Borromean windows of AAABB and its parts, in barrier-ringed wells

Particles move in the three-dimensional continuum at zero total momentum, with H = Σkᵢpᵢ² + gΣxᵢⱼ v(rᵢⱼ), p = −i∇ and v(r) = −exp(−r²) + 0.3 exp(−(r/2)²). Here k = ħ²/2m is 1 for A and 1/2 for B, and x is 0.67 for AA, 1 for AB and 0 for BB. Like particles are bosons. For AAA, AAB, ABB, AAAB, AABB and AAABB, numbered as written, bound the critical g above which H has negative spectrum. Which can be bound while none of their parts is?

Bounds are rounded outwards (lower ones down, upper ones up), which can only narrow a proved window. The table's ratios come from the printed bounds, and are also rounded outwards.

Counting nodes at zero energy shows that p² + gv first binds at g₀ ∈ [8.9724, 8.9725]. So a pair binds at g₀(kᵢ + kⱼ)/x, which is in [26.783, 26.784] for AA and [13.458, 13.459] for AB.
If the kinetic energy T is at least Σaᵢⱼpᵢⱼ², with each pᵢⱼ conjugate to rᵢⱼ, then H ≥ 0 for g ≤ g₀ min(a/x). The naive shares (kᵢ + kⱼ)/(number of bodies − 1) drop each pair's overall motion, and Hall and Post's (kᵢ + kⱼ)(mᵢ + mⱼ)/Σm do not. Better still, take a simplex with squared edges Dᵢⱼ, put (Dⱼₗ − Dᵢₗ)/2Dᵢⱼ of each spectator's pₗ into pᵢⱼ, match T whenever pᵢ = −pⱼ and the rest vanish, and tune D until a is nearly proportional to x. Shares and their equations are exact rationals, used unrounded, and decimals of a/x are rounded down. In the other direction, a trial state has negative energy above g = ⟨T⟩/⟨−Σxv⟩.

AAA. For AA, the naive a/x = 1.492 gives 13.386, and Hall and Post's 1.990 gives 17.855.

AAB. For AA and AB, the naive a/x = (1.492, 3/4) gives 6.729, and Hall and Post's (1.492, 9/8) gives 10.093. Edges D₁₂ = 41 and D₁₃ = 29 give p₁₂ = (p₁ − p₂)/2 and p₁₃ = (p₁ − p₃)/2 − (6/29)p₂. Matching needs
a₁₂ + 0.9994 a₁₃ ≈ 2
(1/4) a₁₂ + 1.0859 a₁₃ ≈ 1.5
so T ≈ 0.8046 p₁₂² + 1.196 (p₁₃² + p₂₃²). Now a/x ≥ (1.200, 1.196), and nothing binds up to 10.730.

ABB. For AB, the naive a/x = 3/4 gives 6.729, and Hall and Post's 9/10 gives 8.075. Edges D₁₂ = 17 and D₂₃ = 21 give p₁₂ = (p₁ − p₂)/2 + (2/17)p₃ and p₂₃ = (p₂ − p₃)/2. Matching needs
1.1462 a₁₂ + (1/4) a₂₃ ≈ 1.5
0.7630 a₁₂ + a₂₃ ≈ 1
so T ≈ 1.308 (p₁₂² + p₁₃²) + 0.001811 p₂₃². Now a/x ≥ 1.308, and nothing binds up to 11.735.

AAAB. For AA and AB, the naive a/x = (0.9950, 1/2) gives 4.486, and Hall and Post's (1.194, 9/10) gives 8.075. Edges D₁₂ = 34 and D₁₄ = 24 give p₁₂ = (p₁ − p₂)/2 and p₁₄ = (p₁ − p₄)/2 − (5/24)(p₂ + p₃). Matching needs
(3/2) a₁₂ + (289/288) a₁₄ = 2
(1/2) a₁₂ + (337/288) a₁₄ = 3/2
so T = (481/722) (p₁₂² + p₁₃² + p₂₃²) + (360/361) (p₁₄² + p₂₄² + p₃₄²). Now a/x ≥ (0.9943, 0.9972), and nothing binds up to 8.921.

AABB. For AA and AB, the naive a/x = (0.9950, 1/2) gives 4.486, and Hall and Post's (0.9950, 3/4) gives 6.729. Edges D₁₂ = 60, D₁₃ = 50 and D₃₄ = 51 give p₁₂ = (p₁ − p₂)/2, p₁₃ = (p₁ − p₃)/2 − (1/10)p₂ + (1/100)p₄ and p₃₄ = (p₃ − p₄)/2. Matching needs
a₁₂ + (36/25) a₁₃ = 2
(1/4) a₁₂ + 1.4122 a₁₃ + (1/4) a₃₄ = 1.5
1.0404 a₁₃ + a₃₄ = 1
so T ≈ 0.6365 p₁₂² + 0.9469 (p₁₃² + p₁₄² + p₂₃² + p₂₄²) + 0.01490 p₃₄². Now a/x ≥ (0.9500, 0.9468), and nothing binds up to 8.495.

AAABB. For AA and AB, the naive a/x = (0.7462, 3/8) gives 3.364, and Hall and Post's (0.8528, 9/14) gives 5.767. Edges D₁₂ = 81, D₁₄ = 65 and D₄₅ = 60 give p₁₂ = (p₁ − p₂)/2, p₁₄ = (p₁ − p₄)/2 − (8/65)(p₂ + p₃) − (1/26)p₅ and p₄₅ = (p₄ − p₅)/2. Matching needs
(3/2) a₁₂ + 1.5529 a₁₄ ≈ 2
(1/2) a₁₂ + 1.5884 a₁₄ + (1/4) a₄₅ ≈ 1.5
1.2781 a₁₄ + a₄₅ ≈ 1
so T ≈ 0.5295 (p₁₂² + p₁₃² + p₂₃²) + 0.7765 (p₁₄² + p₁₅² + p₂₄² + p₂₅² + p₃₄² + p₃₅²) + 0.007561 p₄₅². Now a/x ≥ (0.7902, 0.7764), and nothing binds up to 6.966.

Sums of correlated Gaussians (their number and time in brackets) give upper bounds. The last column is the critical g relative to the g at which one of the cluster's pairs first binds, so it is at most 1.
cluster | critical g ≥ | ≤, small basis | ≤, large basis | ratio
AAA | 17.855 | 18.737 (8, 0.3 s) | 18.737 (32, 2.9 s) | [0.666, 0.700]
AAB | 10.730 | 11.300 (8, 0.1 s) | 11.299 (32, 1.4 s) | [0.797, 0.840]
ABB | 11.735 | 12.120 (8, 0.2 s) | 12.119 (32, 1.3 s) | [0.871, 0.901]
AAAB | 8.921 | 9.566 (6, 0.3 s) | 9.564 (28, 4.6 s) | [0.662, 0.711]
AABB | 8.495 | 9.043 (10, 0.4 s) | 9.042 (48, 9.9 s) | [0.631, 0.672]
AAABB | 6.966 | 7.501 (6, 1.1 s) | 7.500 (28, 19 s) | [0.517, 0.558]
AAA is bound with no bound part for 18.737 < g ≤ 26.783. AAB is bound with no bound part for 11.299 < g ≤ 13.458. ABB is bound with no bound part for 12.119 < g ≤ 13.458. AAAB is bound with no bound part for 9.564 < g ≤ 10.730. AABB is bound with no bound part for 9.042 < g ≤ 10.730. AAABB is bound with no bound part for 7.500 < g ≤ 8.495.